Quantum bond vibrations in a C₁₆H₁₄ skeleton with one six-membered ring and one eight-membered ring

In a Su–Schrieffer–Heeger model without Coulomb terms, 16 π electrons in all, each of spin ½, move on 16 carbon atoms, bonded along 1–2–3–4–5–6–7–8–9–10–11–12–13–14–15–16–5, 7–12. The one-electron matrix h has −t on each of the 17 bonds, and each t is the coordinate of its own untruncated oscillator, with the potential (t − 1)²/κ and the quantum ω. In units of an unstrained bond's hopping, κ = 1 and ω = 0.2. Enclose the ground energy E, counted from the free oscillators' zero-point energy.

Bounds are rounded outwards (lower ones down, upper ones up), and both terms of a bond's energy are rounded so as to lower it. The tables' gaps come from the printed numbers.

At t = 1, det(x + h) = (x − 1)(x + 1)(x¹⁴ − 16x¹² + 99x¹⁰ − 300x⁸ + 460x⁶ − 323x⁴ + 71x² − 1). The occupied Hückel levels are −2.316, −1.953, −1.651, −1.470, −1.254, −1.000, −0.591, −0.123, which before rounding give −20.715. A Lewis structure that doubles 1–2, 3–4, 5–16, 6–7, 8–9, 10–11, 12–13, 14–15, at t = 2, gives E ≤ −8·3 = −24.

At any geometry the electrons' energy is at least −tr|X|, with X = h − μ, and tr|X| ≤ tr(A + XA⁻¹X)/2 for every matrix A > 0. That is quadratic in the t's, so H lies above a set of softened harmonic oscillators. For μ = 0 and a diagonal A, each atom adds −A/2. A bond gains −ct², with c the mean of 1/A on its two atoms, and its ground energy is −c/(1 − κc) + (ω/2)(√(1 − κc) − 1).
A = 2.5, as in McClelland's bound, gives E ≥ −16·1.25 − 17(0.6667 + 0.0226) = −31.7181. Better, take A = 1.9 on the one atom with one bond, 2.4 on the twelve atoms with two bonds and 2.8 on the three atoms with three bonds:
one bond of type 1–2: c = 215/456, 1 − κc = 241/456, energy −0.8922 − 0.0274
eight bonds of type 2–2: c = 5/12, 1 − κc = 7/12, energy −0.7143 − 0.0237
seven bonds of type 2–3: c = 65/168, 1 − κc = 103/168, energy −0.6311 − 0.0217
one bond of type 3–3: c = 5/14, 1 − κc = 9/14, energy −0.5556 − 0.0199
So E ≥ −(1·1.9 + 12·2.4 + 3·2.8)/2 − 1·0.9196 − 8·0.738 − 7·0.6528 − 1·0.5755 = −31.5187.

From above, relaxing the bonds to t = 1 + κp, with p the bond order, moves the levels to −3.64, −3.11, −2.72, −2.40, −1.98, −1.66, −1.25, −0.61, at an elastic cost of 7.092. From the unrounded levels, that determinant gives E ≤ −27.627, and mixing in states with one phonon and one electron–hole pair gives E ≤ −27.748 (40 ms). The unrounded levels' HOMO–LUMO gap goes from 0.246 to 1.221. The tables give upper minus lower bound relative to the upper bound's gain over Hückel, here 7.033. The choice A = |X|, with μ at the Fermi level, makes the inequality exact at one geometry. At the relaxed one its diagonal is 1.80, 2.28, 2.12, 2.13, 2.42, 1.96, 2.44, 2.15, 2.20, 2.19, 2.16, 2.41, 2.10, 2.14, 2.13, 2.10. The first two rows are worked above, and each later bound is a separate certificate with a full matrix A.
A | E ≥ | gap
a number | −31.7181 | 56%
by number of bonds | −31.5187 | 54%
|X| with every t ≈ 1.60 | no bound: the oscillators are unstable | undefined
|X| at the relaxed geometry | −28.302 | 7.9%
optimized (10 ms) | −28.279 | 7.6%

At the relaxed geometry the comparison potential touches the true one and is convex, so for classical nuclei that geometry is the global minimum (to 10⁻⁶ in energy). The optimized A leaves frequencies of 0.36 to 0.80 times ω. Against the determinant it loses 0.652, 3.4% of that in the potential's minimum and 96.6% in zero-point energy, while the phonon admixture gains 0.121. Uncertified:
bonds | Hückel p | relaxed t | mean t in the lower bound
1–2 | 0.86 | 1.93 | 1.91
2–3 | 0.49 | 1.36 | 1.38
3–4 | 0.76 | 1.87 | 1.82
4–5 | 0.49 | 1.37 | 1.40
5–6 | 0.72 | 1.83 | 1.73
5–16 | 0.38 | 1.30 | 1.36
6–7 | 0.42 | 1.33 | 1.40
7–8 | 0.63 | 1.66 | 1.61
7–12 | 0.54 | 1.58 | 1.53
8–9 | 0.64 | 1.64 | 1.66
9–10 | 0.68 | 1.68 | 1.64
10–11 | 0.63 | 1.64 | 1.65
11–12 | 0.65 | 1.67 | 1.63
12–13 | 0.38 | 1.29 | 1.36
13–14, 15–16 | 0.82 | 1.90 | 1.82
14–15 | 0.44 | 1.32 | 1.39

one change | range of relaxed t | E ≥, relaxed A | E ≥, optimized A | E ≤ | gap
ω = 0.03 | as above | −27.729 | −27.728 | −27.646 | 1.2%
ω = 0.3 | as above | −28.639 | −28.588 | −27.802 | 11%
ω = 0.5 | as above | −29.313 | −29.178 | −27.898 | 18%
ω = 1 | as above | −30.998 | −30.530 | −28.094 | 33%
κ = 0.1 | 1.04 to 1.09 | −21.517 | −21.510 | −21.408 | 15%
κ = 0.2 | 1.07 to 1.18 | −22.297 | −22.283 | −22.103 | 13%
κ = 0.3 | 1.11 to 1.27 | −23.064 | −23.044 | −22.800 | 12%
κ = 1.2 | 1.34 to 2.13 | −29.790 | −29.768 | −29.184 | 6.9%
κ = 1.5 | 1.40 to 2.43 | −32.030 | −32.005 | −31.353 | 6.1%